Exactly solvable pieces for the mixed-spin (5/2, 1/2) Heisenberg model on a bond-depleted simple cubic lattice, J = (1, 1/4, 2/3, 1/3)

Spins 5/2 (A sites) and 1/2 (B sites) sit on an infinite simple cubic lattice with 1/4 of its bonds removed. Its 3D cell has four sites (A1, A2, B1, B2), and A1(1,0,0) is A1 shifted by (1,0,0) cells. Each cell's nine bonds form four symmetry classes:
class 1, J₁ = 1: A1–A1(1,0,0), A2–A2(1,0,0) (making chains)
class 2, J₂ = 1/4: B1–B2, B1–B2(0,1,0) (making chains)
class 3, J₃ = 2/3: A1–A2 (making dimers)
class 4, J₄ = 1/3: A1–B1, A1–B2(0,0,−1), A2–B1(0,−1,−1), A2–B2 (making chains)
H = Σ J Sᵢ·Sⱼ counts each bond once, with ħ = 1. Bound the ground-state energy per site, e.

Decimal bounds are rounded outwards (lower ones down, upper ones up). Gaps and percentages come from the printed numbers.

Let cₖ be the mean of ⟨S·S⟩ over class k. The classes have 1/2, 1/2, 1/4 and 1 bonds per site, so e = (1/2)c₁ + (1/8)c₂ + (1/6)c₃ + (1/3)c₄. An operator inequality on a small piece, averaged over its symmetry copies, constrains c₁, c₂, c₃ and c₄ in any state. Minimizing e under such constraints gives a lower bound. A piece's sites are numbered as listed, and a sum of spins shares its letter with its quantum number.

Single bonds allow −35/4 ≤ c₁, c₃ ≤ 25/4 for spins 5/2 and 5/2, −3/4 ≤ c₂ ≤ 1/4 for spins 1/2 and 1/2 and −7/4 ≤ c₄ ≤ 5/4 for spins 1/2 and 5/2, so e ≥ −625/96, with the optimum c = (−35/4, −3/4, −35/4, −7/4).

Stars.
(a) On the three-arm star {A1, A2, A1(1,0,0), A1(−1,0,0)}, K = S₂+S₃+S₄ and T = S₁+K give S₁·K = (1/2)T(T+1) − (1/2)K(K+1) − 35/8, with minimum −85/4 at (K, T) = (15/2, 5) (next −75/4 at (13/2, 4), then −65/4 at (11/2, 3)). Its bonds 1–3, 1–4 (class 1) and 1–2 (class 3) give 2c₁ + c₃ ≥ −85/4, which the last optimum's −105/4 violates.
(b) On the four-arm star {A1, B1, B2(0,0,−1), A1(1,0,0), A1(−1,0,0)}, K = S₂+S₃+S₄+S₅ and T = S₁+K give S₁·K = (1/2)T(T+1) − (1/2)K(K+1) − 35/8, with minimum −35/2 at (K, T) = (6, 7/2) (next −15 at (5, 5/2), then −13 at (6, 9/2)). Its bonds 1–4, 1–5 (class 1) and 1–2, 1–3 (class 4) give 2c₁ + 2c₄ ≥ −35/2, which the last optimum's −21 violates.
(c) On the four-arm star {B1, B2, B2(0,1,0), A1, A2(0,1,1)}, K = S₂+S₃+S₄+S₅ and T = S₁+K give S₁·K = (1/2)T(T+1) − (1/2)K(K+1) − 3/8, with minimum −7/2 at (K, T) = (6, 11/2) (next −3 at (5, 9/2), then −5/2 at (4, 7/2)). Its bonds 1–2, 1–3 (class 2) and 1–4, 1–5 (class 4) give 2c₂ + 2c₄ ≥ −7/2, which the last optimum's −5 violates.
(d) On the four-arm star {A1, B1, A2, A1(1,0,0), A1(−1,0,0)}, K = S₂+S₃+S₄+S₅ and T = S₁+K give S₁·K = (1/2)T(T+1) − (1/2)K(K+1) − 35/8, with minimum −45/2 at (K, T) = (8, 11/2) (next −20 at (7, 9/2), then −35/2 at (6, 7/2)). Its bonds 1–4, 1–5 (class 1), 1–3 (class 3) and 1–2 (class 4) give 2c₁ + c₃ + c₄ ≥ −45/2, which the last optimum's −28 violates.
By (a), (b), (c) and (d), e = (1/8)(2c₁ + c₃) + (1/12)(2c₁ + 2c₄) + (1/16)(2c₂ + 2c₄) + (1/24)(2c₁ + c₃ + c₄) ≥ −85/32 − 35/24 − 7/32 − 15/16 = −253/48, now at c = (−15/2, −1/2, −25/4, −5/4).

Complete multipartite pieces.
(e) On the square {A1, A2(1,0,0), A2, A1(1,0,0)} (opposite corners first), K = S₁+S₂, L = S₃+S₄ and T = K+L give K·L = (1/2)T(T+1) − (1/2)L(L+1) − (1/2)K(K+1), with minimum −30 at (K, L, T) = (5, 5, 0) (next −29 at (5, 5, 1)). Its bonds 1–4, 2–3 (class 1) and 1–3, 2–4 (class 3) give 2c₁ + 2c₃ ≥ −30, which the last optimum's −55/2 satisfies.
They gain nothing, as c = (−15/2, −1/2, −25/4, −5/4) still satisfies both inequalities kept for these pieces. The other is c₂ + c₃ + 2c₄ ≥ −12, from equal weights on the square {B1, A2, B2, A1} (opposite corners first).

Trial states give upper bounds.
Put A2 and B1 down and A1 and B2 up, reversing with each step along the first or third axis. Then 2 of 2, 2 of 2, 1 of 1 and 4 of 4 bonds are antiparallel, so c = (−25/4, −1/4, −25/4, −5/4) and e ≤ −443/96 < −4.6145.
On each antiparallel bond, with i up and j down, now apply exp(−2iθ SˣᵢSʸⱼ), and write s = sin θ, u = cos θ. These gates commute, and a partner of spin S shortens a site's mean spin by u^(2S). Summing 2S over a site's partners gives m = 17 (A1, A2) and 12 (B1, B2). With g = uᵐ⁻¹, a gated bond's ⟨S·S⟩ is multiplied by gᵢgⱼ + s(gᵢ + gⱼ):
  c₁ = −(25/4)u³² − (25/2)su¹⁶
  c₂ = −(1/4)u²² − (1/2)su¹¹
  c₃ = −(25/4)u³² − (25/2)su¹⁶
  c₄ = −(5/4)u²⁷ − (5/4)su¹¹ − (5/4)su¹⁶
At s = 0.06, c ≈ (−6.6282, −0.2697, −6.6282, −1.3370) and e ≤ −4.8981.

Each row keeps the pieces above it, except in the last column. Gaps run from the exact fractions above to the −4.8981 of the gated state, relative to its magnitude.
pieces added | inequalities kept for these pieces (the strongest for each left side) | e ≥ | gap | e ≥ from these and single bonds
single bonds | 8 | −6.5105 | 33% | −6.5105
stars | 17 | −5.2709 | 7.6% | −5.2709
complete multipartite pieces | 2 | −5.2709 | 7.6% | −6.0938
The last column also rests on:
  for complete multipartite pieces, e = (1/3)c₁ + (1/8)c₂ + (1/3)c₄ + (1/12)(2c₁ + 2c₃) ≥ −35/12 − 3/32 − 7/12 − 5/2 = −195/32
Of the inequalities kept in all rows together, 13 aren't printed above, as no bound in the table needs them.

So −5.2709 ≤ e ≤ −4.8981. The gated state leaves slack 1.3654 in (a), 1.5696 in (b), 0.2866 in (c) and 1.2784 in (d). Multiplied by 1/8, 1/12, 1/16 and 1/24, that is 46%, 35%, 5% and 14% of the gap of 0.3728. With e ≤ −4.8981, single bonds and the lettered inequalities force c₁ ≤ −5.712; c₃ ≤ −2.576; c₄ ≤ 0.587.

Varying J₃ alone also uses:
  2c₂ ≥ −1, from equal weights on the two-arm star {B1, B2, B2(0,1,0)}
  2c₁ + c₄ ≥ −65/4, from equal weights on the three-arm star {A1, B1, A1(1,0,0), A1(−1,0,0)}
The bound is then a broken line:
J₃ | optimal c | e ≥
0 to 1 | (−15/2, −1/2, −25/4, −5/4) | −203/48 − (25/16)J₃
1 to 2 | (−25/4, −1/2, −35/4, −5/4) | −173/48 − (35/16)J₃